Building the Kantorovich potential of three electrons on 11 sites of a square lattice

A finite lattice model has three electrons, at most two per site. The sites are A (0,0), B (2,0), C (0,1), D (1,1), E (2,1), F (3,1), G (4,1), H (1,2), J (2,2), K (3,2), L (2,3):

  A   B
  C D E F G
    H J K
      L

The Coulomb pair energy 120/r is rounded to w = 120, 85, 60, 54, 42, 40, 38, 33, 30, 29 at squared distances r² = 1, 2, 4, 5, 8, 9, 10, 13, 16, 17. A pair on one site has w = 360. The mean occupations are ρ = A 0.2, B 0.2, C 0.2, D 0.4, E 0.4, F 0.4, G 0.4, H 0.2, J 0.2, K 0.2, L 0.2. A plan is a mixture of configurations (lists of occupied sites) with these means, and V is the least mean repulsion of any plan. No quantum state with these occupations has less.

The pair energies are
    A   B   C   D   E   F   G   H   J   K   L
A 360  60 120  85  54  38  29  54  42  33  33
B     360  54  85 120  85  54  54  60  54  40
C         360 120  60  40  30  85  54  38  42
D             360 120  60  40 120  85  54  54
E                 360 120  60  85 120  85  60
F                     360 120  54  85 120  54
G                         360  38  54  85  42
H                             360 120  60  85
J                                 360 120 120
K                                     360  85
L                                         360

Given any potential u on the sites, call a configuration's repulsion minus its sum of u its net energy. If c is the lowest of the 275 net energies, averaging gives V ≥ c + Σ u_i ρ_i. Start from the Fermi–Amaldi potential, 2/3 of Σ_j w_ij ρ_j, rounded: u = A 149, B 183, C 167, D 235, E 254, F 239, G 199, H 188, J 209, K 192, L 158. The lowest is CEG, with c = 150 − 167 − 254 − 199 = −470, so V ≥ −470 + 620 = 150.

If every lowest configuration has at most k electrons in a set S, but ρ(S) > k, raising u on S by δ gains δ(ρ(S) − k), until a fuller configuration ties. Each step scans many sets for an S with a large gain. It lists the configurations that are lowest, then one that ties with them soonest and its present net energy. A site written twice counts double, and is raised by 2δ.
1. S = ABCHJKL has ρ = 1.4 but gets 1 from CEG. CGJ has 2 there, at 138 − 167 − 199 − 209 = −437, so δ = 33. Now u = (182, 216, 200, 235, 254, 239, 199, 221, 242, 225, 191), c = −503, V ≥ 163.2.
2. S = ABDHKL has ρ = 1.4 but gets none from CEG, CGJ. BHK has 3 there, at 168 − 216 − 221 − 225 = −494, so δ = 9/3 = 3. Now u = (185, 219, 200, 238, 254, 239, 199, 224, 242, 228, 194), c = −503, V ≥ 167.4.
3. S = ABDE has ρ = 1.2 but gets at most 1 from BHK, CEG, CGJ, DFL. AEG has 2 there, at 143 − 185 − 254 − 199 = −495, so δ = 8. Now u = (193, 227, 200, 246, 262, 239, 199, 224, 242, 228, 194), c = −511, V ≥ 169.
4. S = BDEJ has ρ = 1.2 but gets 1 from AEG, AEK, BHK, CEG, DFL. BDK has 2 there, at 193 − 227 − 246 − 228 = −508, so δ = 3. Now u = (193, 230, 200, 249, 265, 239, 199, 224, 245, 228, 194), c = −514, V ≥ 169.6.
5. S = BEFJ has ρ = 1.2 but gets 1 from AEG, AEK, BDK, BHK, CEG, DFL, DGJ. AFJ has 2 there, at 165 − 193 − 239 − 245 = −512, so δ = 2. Now u = (193, 232, 200, 249, 267, 241, 199, 224, 247, 228, 194), c = −516, V ≥ 170.
6. S = BDEEFHJ has ρ = 2.2 but gets 2 from AEG, AEK, AFJ, BDK, BHK, CEG, DFL, DGJ. DFJ has 3 there, at 230 − 249 − 241 − 247 = −507, so δ = 9. Now u = (193, 241, 200, 258, 285, 250, 199, 233, 256, 228, 194), c = −534, V ≥ 171.8.

The lowest configurations can now be mixed into ρ, and such a plan attains the bound:
probability | configuration | repulsion | sum of u
0.2 | AEG | 54 + 29 + 60 = 143 | 677
0.2 | BHK | 54 + 54 + 60 = 168 | 702
0.2 | CEG | 60 + 30 + 60 = 150 | 684
0.2 | DFJ | 60 + 85 + 85 = 230 | 764
0.2 | DFL | 60 + 54 + 54 = 168 | 702
Hence V = 0.2·143 + 0.2·168 + 0.2·150 + 0.2·230 + 0.2·168 = 171.8, which is 293.12 below the mean field, ½Σ_ij w_ij ρ_i ρ_j = 464.92. Relative to that 293.12, the gap was 7.4% initially, 2.9% after step 1, 0.96% after step 3 and 0.61% after step 5.

Other starting points would have given:
trial potential | u, rounded | lowest | V ≥ | gap
zero | 0, 0, 0, 0, 0, 0, 0, 0, 0, 0, 0 | AGL | 104 | 23%
the Hartree potential Σ_j w_ij ρ_j | 223, 274, 251, 353, 381, 359, 298, 282, 313, 288, 237 | DEG | 118 | 18%
the potential of ρ less the one unit of charge nearest the site (its own first) | 81, 120, 90, 137, 165, 143, 89, 121, 145, 127, 95 | DFL | 162.4 | 3.2%